Magnetization steps of spins 1 on a 16-site fragment of the simple cubic lattice

All 16 sites have spin s = 1. H = Σ J Sᵢ·Sⱼ over 21 bonds:
J = 1 on 1–2, 1–7, 2–8, 3–4, 3–13, 4–14, 5–6, 5–7, 6–8, 7–8, 7–10, 8–11, 9–10, 10–11, 10–13, 11–12, 11–14, 13–14, 13–15, 14–16, 15–16
Bound the lowest energy E(S) of each total spin. With M the total Sᶻ, which M are provably the ground state's in H − hM?

Bounds on E(S) are rounded outwards (lower ones down, upper ones up), and the largest ε is rounded up. Gaps, steps and percentages come from the printed numbers.

The polarized state has E(16) = 21×1 = 21. A magnon Σ uᵢS⁻ᵢ lowers this by ε if εuᵢ = Σⱼ J sⱼ(uᵢ − uⱼ). Here Σⱼ J sⱼ is 2 on {1…6,15,16}, 4 on {7,8,10,11,13,14} and 1 on {9,12}, which leads to ε(ε − 1)²(ε − 3)²(ε² − 4ε + 1)(ε² − 8ε + 13)(ε³ − 8ε² + 17ε − 8)(ε⁴ − 14ε³ + 63ε² − 102ε + 46) = 0. The largest ε is the top root of ε⁴ − 14ε³ + 63ε² − 102ε + 46, just under 6.7768. With each spin split into 2s spins 1/2, magnons are bosons whose hard cores and SᶻSᶻ repulsion (J > 0) only raise the energy, so E(16 − k) ≥ 21 − 6.7768k, and ε is the saturation field.

For S = 14, split H − (20/3)M into solvable pieces, whose minima add up to a lower bound. S(A) sums the spins on the sites A, and a ⊗ b → c gives the sizes of two spins and of their sum. M′ is a piece's own M:
  S₁·S₂ − (11/3)M′ is least at 1 ⊗ 1 → 2: 1 − (11/3)×2 = −19/3; likewise S₃·S₄, S₅·S₆ and S₁₅·S₁₆
  (1/2) S₇·S₈ − M′ is least at 1 ⊗ 1 → 1: (1/2)×(−1) − 1×1 = −3/2; likewise S₁₃·S₁₄
  (1/3) S₇·S₁₀ − (2/3)M′ is least at 1 ⊗ 1 → 1: (1/3)×(−1) − (2/3)×1 = −1; likewise S₈·S₁₁, S₁₀·S₁₃ and S₁₁·S₁₄
  (2/3) S₉·S₁₀ − (4/3)M′ is least at 1 ⊗ 1 → 1: (2/3)×(−1) − (4/3)×1 = −2; likewise S₁₁·S₁₂
  S₇·S(1,5) − 3M′ is least at 1 ⊗ 2 → 2: −1 − 3×2 = −7; likewise S₈·S(2,6), S₁₃·S(3,15) and S₁₄·S(4,16)
  (1/6) S₁₀·S(7,9) − (1/2)M′ is least at 1 ⊗ 2 → 2: (1/6)×(−1) − (1/2)×2 = −7/6; likewise S₁₀·S(9,13), S₁₁·S(8,12) and S₁₁·S(12,14)
  (1/2) S(7,11)·S(8,10) − (3/2)M′ is least at 2 ⊗ 2 → 2: (1/2)×(−3) − (3/2)×2 = −9/2; likewise S(10,14)·S(11,13)
Bonds in several pieces get their full J: 2×1/2 = 1 on 7–8, 10–11; 1/2 + 1/3 + 1/6 = 1 on 7–10; 2/3 + 2×1/6 = 1 on 9–10 (and bonds equivalent by symmetry). The pieces' fields total 11/3 + 3 = 20/3 on 1…6, 15, 16; 3 + 3/2 + 1 + 2/3 + 1/2 = 20/3 on 7, 8, 13, 14; 4/3 + 2×1/2 = 7/3 on 9, 12; 2×3/2 + 4/3 + 2×2/3 + 2×1/2 = 20/3 on 10, 11. The field missing on single spins costs at most 2×(13/3)×1 = 26/3. The sum is −4×19/3 − 2×3/2 − 4×1 − 2×2 − 4×7 − 4×7/6 − 2×9/2 − 26/3 = −260/3, so at M = S, E(S) ≥ −260/3 + (20/3)S.

A moment bound minimizes ⟨H⟩ requiring only ⟨O†O⟩ ≥ 0 for spin polynomials O of a given degree, and that S² acts as S(S+1) in the moments used. From degree 2 it also uses two facts about a sector's lowest state: ⟨[H, Sᵢ·Sⱼ×Sₖ]⟩ = 0, and ⟨[O, [H, O]]⟩ ≥ 0 for O = Σ c Sᵢ·Sⱼ. At S = 14 the sizes are 24 (<0.1 s) and 870 (2 s) moments. Certified bounds on E(S), with the pieces retuned for each S:
S | multiplets | magnons ≥ | pieces ≥ | degree 1 ≥ | degree 2 ≥ | trial ≤
15 | 15 | 14.223 | 13.666 | −8.960 | 14.043 | 14.224
14 | 120 | 7.446 | 6.666 | −13.726 | 7.815 | 8.110
13 | 664 | 0.669 | 0.000 | −18.018 | 2.258 | 2.642
12 | 2820 | −6.108 | −5.000 | −21.871 | −2.662 | −2.203
11 | 9708 | −12.884 | −10.000 | −25.315 | −6.979 | −6.459
10 | 28,000 | −19.661 | −14.500 | −28.376 | −10.734 | −10.164
9 | 69,120 | −26.438 | −18.250 | −31.078 | −13.982 | −13.381
8 | 148,122 | −33.215 | −21.667 | −33.440 | −16.788 | −16.178
7 | 278,070 | −39.992 | −24.000 | −35.478 | −19.203 | −18.599
6 | 459,576 | −46.768 | −26.000 | −37.209 | −21.257 | −20.680
5 | 669,240 | −53.545 | −27.000 | −38.647 | −22.968 | −22.431
4 | 854,880 | −60.322 | −28.000 | −39.807 | −24.347 | −23.871
3 | 945,504 | −67.099 | −28.500 | −40.707 | −25.400 | −25.003
2 | 877,320 | −73.876 | −29.000 | −41.363 | −26.136 | −25.831
1 | 625,992 | −80.652 | −29.000 | −41.790 | −26.578 | −26.367
0 | 227,475 | −87.429 | −29.000 | −42.001 | −26.769 | −26.623

Relative to the spectrum's width, about 21 + 26.623 = 47.623, the worst gaps to the trial energies are 128% for magnons (at S = 0), 12% for pieces (at S = 8), 49% for degree 1 (at S = 15) and 1.3% for degree 2 (at S = 8).

M = S is lowest wherever its trial energy − hS is below the lower bound − hS′ of every other spin S′. That proves these steps below saturation:
  M = 0 between h = 0 and −26.578 + 26.623 = 0.045
  M = 14 between h = 8.11 − 2.258 = 5.852 and 14.223 − 8.11 = 6.113
  M = 15 between h = 14.224 − 7.815 = 6.409 and 21 − 14.224 = 6.776
The widest of these, at 15/16 of the full M, spans 5.4% of the saturation field. The table leaves M = 1, 2, 3, 4, 5, 6, 7, 8, 9, 10, 11, 12 and 13 undecided. The graph is bipartite, so Lieb–Mattis gives S = 0 at h = 0 without any numerics.